Binary alloy on the fcc lattice, with V₁, V₂, V₃ and W

The infinite fcc lattice consists of the integer points (x, y, z) with x + y + z even, with metric R² = x² + y² + z². Each site has an occupation n = 0 or 1, and H = Σ V nᵢnⱼ + Σ W nᵢnⱼnₖ, counting each pair once, with couplings labelled by symmetry class. A solute atom has n = 1, and a host atom n = 0. W acts on every image of the right triangle (0,0,0), (2,0,0), (1,1,0) (12 per site).

class | R² | example | pairs per site
1 | 2 | (0,0,0) to (1,1,0) | 6
2 | 4 | (0,0,0) to (2,0,0) | 3
3 | 6 | (0,0,0) to (2,1,1) | 12

Bound the least energy per site E₀ at each concentration θ from 0 to 1, for (V₁, V₂, V₃, W) = (20, −2, −1, −2), (8, −6, 5, 2), (6, 1, 1, −1) and (−5, 1, 4, −2).

With spatial averages θ = ⟨n⟩, P = ⟨nᵢnⱼ⟩ and T = ⟨nᵢnⱼnₖ⟩, the energy per site is E = 6V₁P₁ + 3V₂P₂ + 12V₃P₃ + 12WT. An inequality that holds in every state of a small cluster can be averaged over all the cluster's symmetry images. That makes it a linear constraint on these moments in any configuration, periodic or not. Below, a, b, c, … are the values on a cluster's sites, in order, and brackets give the classes of their pairs. Coexisting domains of two structures attain the chord between their points (θ, E). Kanamori's method proves a chord to be E₀ by writing E minus the chord as a sum of nonnegative terms.

For (20, −2, −1, −2), E = 120P₁ − 6P₂ − 12P₃ − 24T. A search of periodic cells suggests these structures, with moments (θ, P₁, P₂, P₃, T):
I: the pure host; (0, 0, 0, 0, 0); E = 0
II: solute atoms only where 2x + z ≡ 0 mod 4 (4-site cell, D0₂₂ order); (1/4, 0, 1/6, 1/12, 0); E = −2
III: solute atoms only where y ≡ 0 mod 2 (2-site cell, L1₀ order); (1/2, 1/6, 1/2, 1/6, 1/6); E = 11
IV: host atoms only at (0,0,0), with periods (2,0,0), (0,2,0), (0,0,2) (4-site cell, L1₂ order); (3/4, 1/2, 3/4, 1/2, 1/2); E = 75/2
V: the pure solute; (1, 1, 1, 1, 1); E = 78

On the right triangle a (0,0,0), b (2,0,0), c (0,1,1) [ac in class 1; ab in 2; bc in 3], the integer N = a−b+c has ⟨N⟩ = θ and ⟨N²⟩ = 3θ + 2P₁ − 2P₂ − 2P₃, so N(N−1) ≥ 0 gives L₁ = θ + P₁ − P₂ − P₃ ≥ 0.
On the right triangle a (0,0,0), b (2,0,0), c (1,1,0) [ac, bc in class 1; abc in T], ⟨ac(1−b) + bc(1−a)⟩ = 2P₁ − 2T, so L₂ = P₁ − T ≥ 0.
On the tetrahedron a (0,−1,−1), b (2,0,0), c (1,1,0), d (1,0,1) [bc, bd, cd in 1; ab, ac, ad in 3], N = b+c+d−a has ⟨N⟩ = 2θ and ⟨N²⟩ = 4θ + 6P₁ − 6P₃, so N(N−1) ≥ 0 gives L₃ = θ + 3P₁ − 3P₃ ≥ 0.
Chord I–II is exact, as E + 8θ = 6L₁ + 24L₂ + 2L₃ + 84P₁ ≥ 0.
On the regular tetrahedron a (0,0,0), b (1,1,0), c (1,0,1), d (0,1,1) [all pairs in class 1], N = a+b+c+d has ⟨N⟩ = 4θ and ⟨N²⟩ = 4θ + 12P₁, so (N−1)(N−2) ≥ 0 gives L₄ = 1 − 4θ + 6P₁ ≥ 0.
On the regular octahedron a (1,0,−1), b (1,−1,0), c (0,0,0), d (2,0,0), e (1,1,0), f (1,0,1), add these lines, whose means follow the arrows:
  −4(a + b + c + d + e + f) → −24θ
  4(ab + ac + ad + ae + bc + bd + bf + ce + cf + de + df + ef) → 48P₁
  4(af + be + cd) → 12P₂
  −3(abe + abf + acd + acf + adf + aef + bcd + bce + bde + bef + cde + cdf) → −36T
Over 2⁶ states the least sum is −4, so L₅ = 1 − 6θ + 12P₁ + 3P₂ − 9T ≥ 0.
Chord II–III is exact, as E − (52θ − 15) = 12L₁ + 6L₂ + 13L₄ + 2L₅ ≥ 0.
On (0,0,0), (2,0,0), (1,1,0) [ac, bc in 1; ab in 2; abc in T], ⟨a(1−b)(1−c) + b(1−a)(1−c)⟩ = 2θ − 2P₁ − 2P₂ + 2T, so L₆ = θ − P₁ − P₂ + T ≥ 0.
On a (0,0,0), b (2,0,0), c (1,1,0), d (1,0,1), e (0,1,1), add:
  −b − 2(a + c + d + e) → −9θ
  ac + ad + ae + bc + bd + cd + ce + de → 8P₁
  ab → P₂
  −(abc + abd) → −2T
Over 2⁵ states the least sum is −3, so L₇ = 3 − 9θ + 8P₁ + P₂ − 2T ≥ 0.
Chord III–IV is exact, as E − (106θ − 42) = 12L₁ + 4L₂ + 8L₆ + 14L₇ ≥ 0.
On the sites of L₆, L₈ = ⟨(1−a)(1−b)(1−c)⟩ = 1 − 3θ + 2P₁ + P₂ − T ≥ 0.
Chord IV–V is exact, as E − (162θ − 84) = 12L₁ + 18L₂ + 78L₆ + 84L₈ ≥ 0.

The formation energies E − 78θ are −43/2 (II), −28 (III) and −21 (IV). A linear program at fixed θ also bounds E₀, starting from the range that the one-site moment leaves each term alone (Fréchet's inequalities). The table gives its bound at the θ of II, III and IV as larger clusters are admitted, and the worst gap there, relative to the 23/2 by which III beats a random arrangement with the same θ, which has E = 45/2.

θ | 1/4 | 1/2 | 3/4 | gap
each term alone (Fréchet) | −21/2 | −21 | 57/2 | 278%
plus L on ≤ 3 sites | −3 | −3 | 75/2 | 122%
plus L on ≤ 4 sites | −2 | 10 | 75/2 | 8.7%
plus L on ≤ 5 sites | −2 | 11 | 75/2 | 0
plus L on ≤ 6 sites | −2 | 11 | 75/2 | 0

For (8, −6, 5, 2), E = 48P₁ − 18P₂ + 60P₃ + 24T. The candidates are:
I: θ = 0, E = 0
VI: solute atoms only at (0,0,0), with periods (2,0,0), (0,2,0), (0,0,2) (4-site cell, L1₂ order); (1/4, 0, 1/4, 0, 0); E = −9/2
III: θ = 1/2, E = 13
VII: host atoms only where 4x + z ≡ 0, 2, 4 mod 8 (8-site cell, space group I4/mmm); (5/8, 1/3, 7/12, 1/3, 7/24); E = 65/2
IV: θ = 3/4, E = 105/2
VIII: host atoms only at (0,0,0), with periods (2,2,0), (2,0,2), (0,2,2) (8-site cell, space group Fm-3m); (7/8, 3/4, 3/4, 3/4, 5/8); E = 165/2
V: θ = 1, E = 114

Chord I–VI is exact, as E + 18θ = 18L₁ + 30P₁ + 78P₃ + 24T ≥ 0.
On the sites of L₃, N = a+b+c+d has ⟨N⟩ = 4θ and ⟨N²⟩ = 4θ + 6P₁ + 6P₃, so (N−1)(N−2) ≥ 0 gives L₉ = 1 − 4θ + 3P₁ + 3P₃ ≥ 0.
On a (0,0,0), b (2,0,0), c (1,1,0), d (0,−1,1), e (1,0,1), add:
  −(c + d + e) → −3θ
  ce + de → 2P₁
  −ab → −P₂
  bd + cd → 2P₃
  abc + abe → 2T
Over 2⁵ states the least sum is −1, so L₁₀ = 1 − 3θ + 2P₁ − P₂ + 2P₃ + 2T ≥ 0.
Chord VI–III is exact, as E − (70θ − 22) = 12L₆ + 16L₉ + 6L₁₀ ≥ 0.
On the sites of L₃, N = a+b+c+d has ⟨N⟩ = 4θ and ⟨N²⟩ = 4θ + 6P₁ + 6P₃, so (N−2)(N−3) ≥ 0 gives L₁₁ = 3 − 8θ + 3P₁ + 3P₃ ≥ 0.
On the sites of L₄, N = a+b+c+d has ⟨N⟩ = 4θ and ⟨N²⟩ = 4θ + 12P₁, so (N−2)(N−3) ≥ 0 gives L₁₂ = 3 − 8θ + 6P₁ ≥ 0.
On the sites of L₅, add:
  2(a + b + c + d + e + f) → 12θ
  −2(ab + ac + ad + ae + bc + bd + bf + ce + cf + de + df + ef) → −24P₁
  −8(af + be + cd) → −24P₂
  3(abe + abf + acd + acf + adf + aef + bcd + bce + bde + bef + cde + cdf) → 36T
Over 2⁶ states the least sum is −4, so L₁₃ = 1 + 3θ − 6P₁ − 6P₂ + 9T ≥ 0.
Chord III–VII is exact, as E − (156θ − 65) = 6L₆ + 20L₁₁ + L₁₂ + 2L₁₃ ≥ 0.
On a (1,0,−1), b (0,1,−1), c (1,−1,0), d (2,0,0), e (−1,1,0), f (0,2,0), g (1,0,1), k (0,1,1), add:
  −12(a + b + c + d + e + f + g + k) → −96θ
  6(cd + ef) + 4(ab + gk) + ac + ad + be + bf + cg + dg + ek + fk → 28P₁
  −4(ag + bk) → −8P₂
  4(ak + bg) + 3(ae + af + bc + bd + ck + dk + eg + fg) → 32P₃
  4(acg + adg + bek + bfk) → 16T
Over 2⁸ states the least sum is −40, so L₁₄ = 10 − 24θ + 7P₁ − 2P₂ + 8P₃ + 4T ≥ 0.
Chord VII–IV is exact, as E − (160θ − 135/2) = 12L₆ + 12L₁₁ + (1/2)L₁₂ + 3L₁₄ ≥ 0.
On (0,0,0), (2,1,1) [in class 3], L₁₅ = ⟨(1−a)(1−b)⟩ = 1 − 2θ + P₃ ≥ 0.
On a (1,0,−1), b (1,−1,0), c (0,0,0), d (2,0,0), e (1,1,0), f (0,−1,1), g (1,0,1), k (0,1,1) [ab, ac, ad, ae, bc, bd, bf, bg, ce, cf, cg, ck, de, dg, eg, ek, fg, gk in 1; ag, be, cd, fk in 2; af, ak, bk, df, dk, ef in 3], N = a+b+c+d+e+f+g+k has ⟨N⟩ = 8θ and ⟨N²⟩ = 8θ + 36P₁ + 8P₂ + 12P₃, so (N−6)(N−7) ≥ 0 gives L₁₆ = 21 − 48θ + 18P₁ + 4P₂ + 6P₃ ≥ 0.
Chord IV–VIII is exact, as E − (240θ − 255/2) = 69L₆ + 45L₈ + 51L₁₅ + (3/2)L₁₆ ≥ 0.
On (0,0,0), (2,0,0) [in class 2], L₁₇ = ⟨(1−a)(1−b)⟩ = 1 − 2θ + P₂ ≥ 0.
Chord VIII–V is exact, as E − (252θ − 138) = 96L₆ + 72L₈ + 60L₁₅ + 6L₁₇ ≥ 0.
The formation energies E − 114θ are −33 (VI), −44 (III), −155/4 (VII), −33 (IV) and −69/4 (VIII).

For (6, 1, 1, −1), E = 36P₁ + 3P₂ + 12P₃ − 12T. The candidates are:
I: θ = 0, E = 0
IX: solute atoms only at (0,0,0), with periods (2,2,0), (2,0,2), (0,2,2) (8-site cell, space group Fm-3m); (1/8, 0, 0, 0, 0); E = 0
VI: θ = 1/4, E = 3/4
X: solute atoms only where 4x + z ≡ 0, 2, 4 mod 8 (8-site cell, space group I4/mmm); (3/8, 1/12, 1/3, 1/12, 1/12); E = 4
III: θ = 1/2, E = 15/2
IV: θ = 3/4, E = 81/4
V: θ = 1, E = 39

Chord I–IX is exact, as E = 12L₂ + 24P₁ + 3P₂ + 12P₃ ≥ 0.
On the sites of L₁₆, N = a+b+c+d+e+f+g+k has ⟨N⟩ = 8θ and ⟨N²⟩ = 8θ + 36P₁ + 8P₂ + 12P₃, so (N−1)(N−2) ≥ 0 gives L₁₈ = 1 − 8θ + 18P₁ + 4P₂ + 6P₃ ≥ 0.
Chord IX–VI is exact, as E − (6θ − 3/4) = 12L₂ + (3/4)L₁₈ + (21/2)P₁ + (15/2)P₃ ≥ 0.
On the sites of L₁₄, add:
  −6(c + d + e + f) − 8(a + b + g + k) → −56θ
  6(cd + ef) + 5(ac + ad + be + bf + cg + dg + ek + fk) + 4(ab + gk) → 60P₁
  4(ag + bk) → 8P₂
  4(ak + bg) + 3(ae + af + bc + bd + ck + dk + eg + fg) → 32P₃
  −4(acg + adg + bek + bfk) → −16T
Over 2⁸ states the least sum is −12, so L₁₉ = 3 − 14θ + 15P₁ + 2P₂ + 8P₃ − 4T ≥ 0.
Chord VI–X is exact, as E − (26θ − 23/4) = 6L₂ + (5/4)L₄ + (3/2)L₁₉ ≥ 0.
Chord X–III is exact, as E − (28θ − 13/2) = 3L₂ + (3/2)L₄ + L₅ + 4L₉ ≥ 0.
On the sites of L₁₀, add:
  −a − 2(b + c + d + e) → −9θ
  ac + ae + bc + be + ce + de → 6P₁
  ab → P₂
  bd + cd → 2P₃
  −(abc + abe) → −2T
Over 2⁵ states the least sum is −3, so L₂₀ = 3 − 9θ + 6P₁ + P₂ + 2P₃ − 2T ≥ 0.
Chord III–IV is exact, as E − (51θ − 18) = 6L₂ + (3/2)L₇ + 3L₁₁ + (3/2)L₂₀ ≥ 0.
Chord IV–V is exact, as E − (75θ − 36) = 9L₁ + 3L₆ + 15L₈ + 21L₁₅ ≥ 0.
The formation energies E − 39θ are −39/8 (IX), −9 (VI), −85/8 (X), −12 (III) and −9 (IV).

For (−5, 1, 4, −2), E = −30P₁ + 3P₂ + 48P₃ − 24T. The candidates are:
I: θ = 0, E = 0
XI: solute atoms only where z ≡ 0 mod 3 (3-site cell, space group I4/mmm); (1/3, 1/9, 2/9, 0, 1/9); E = −16/3
XII: solute atoms only where z ≡ 0, 1 mod 4 (4-site cell, space group P4/nmm); (1/2, 1/3, 1/3, 1/6, 1/4); E = −7
V: θ = 1, E = −3

On the sites of L₁, (b+c−a)(b+c−a−1) ≥ 0 gives L₂₁ = θ − P₁ − P₂ + P₃ ≥ 0.
On the centred triangle a (0,1,−1), b (−1,−1,0), c (0,0,0), d (1,0,1) [ac, bc, cd in 1; ab, ad, bd in 3], N = a+b−c+d has ⟨N⟩ = 2θ and ⟨N²⟩ = 4θ − 6P₁ + 6P₃, so N(N−1) ≥ 0 gives L₂₂ = θ − 3P₁ + 3P₃ ≥ 0.
On a (1,0,−1), b (0,0,0), c (−1,1,0), d (1,1,0), e (0,2,0), f (1,0,1), add:
  4bd → 4P₁
  4af → 4P₂
  ac + ae + cf + ef → 4P₃
  −2(bcd + bde) − 4(abf + adf) → −12T
Over 2⁶ states the least sum is 0, so L₂₃ = P₁ + P₂ + P₃ − 3T ≥ 0.
Chord I–XI is exact, as E + 16θ = 6L₂ + 3L₂₁ + 13L₂₂ + 6L₂₃ ≥ 0.
On the sites of L₂₃, add:
  b + d → 2θ
  2bd − (ab + ad + bf + df) → −2P₁
  2af − (be + cd) → 0, in class 2
  ac + ae + cf + ef → 4P₃
  −(abf + adf + bcd + bde) → −4T
Over 2⁶ states the least sum is 0, so L₂₄ = θ − P₁ + 2P₃ − 2T ≥ 0.
On a (1,0,−1), b (0,1,−1), c (0,0,0), d (2,0,0), e (1,1,0), f (0,2,0), g (2,2,0), k (1,0,1), l (0,1,1), add:
  2c − (a + b + d + f + k + l) − 2g → −6θ
  2ce + de + ef − (ac + bc + ck + cl) → 0, in class 1
  ak + bl + dg + fg → 4P₂
  af + ag + al + bd + bg + bk + dl + fk + gk + gl → 10P₃
  −(aek + bel + deg + efg) − 2(cde + cef) → −8T
Over 2⁹ states the least sum is −2, so L₂₅ = 1 − 3θ + 2P₂ + 5P₃ − 4T ≥ 0.
Chord XI–XII is exact, as E − (−10θ − 2) = L₂₁ + 7L₂₂ + 8L₂₄ + 2L₂₅ ≥ 0.
On the sites of L₂₂, N = a+b−c+d has ⟨N⟩ = 2θ and ⟨N²⟩ = 4θ − 6P₁ + 6P₃, so (N−1)(N−2) ≥ 0 gives L₂₆ = 1 − θ − 3P₁ + 3P₃ ≥ 0.
On the sites of L₂₃, add:
  b + d − 2(a + c + e + f) → −6θ
  4bd + 2ce − (ab + ad + bf + df) → 2P₁
  6af → 6P₂
  2(ac + ae + cf + ef) → 8P₃
  −(bce + cde) − 2(bcd + bde) − 3(abf + adf) → −12T
Over 2⁶ states the least sum is −2, so L₂₇ = 1 − 3θ + P₁ + 3P₂ + 4P₃ − 6T ≥ 0.
Chord XII–V is exact, as E − (8θ − 11) = 6L₂₁ + 3L₂₄ + 8L₂₆ + 3L₂₇ ≥ 0.
The formation energies E + 3θ are −13/3 (XI) and −11/2 (XII). At θ = 1/2 the linear program's bound, with Fréchet's inequalities always kept, drops from −7 to −57/8 without L₂₁ and −22/3 without L₂₄. No other single L matters there.

The searches whose results were kept took 4 s.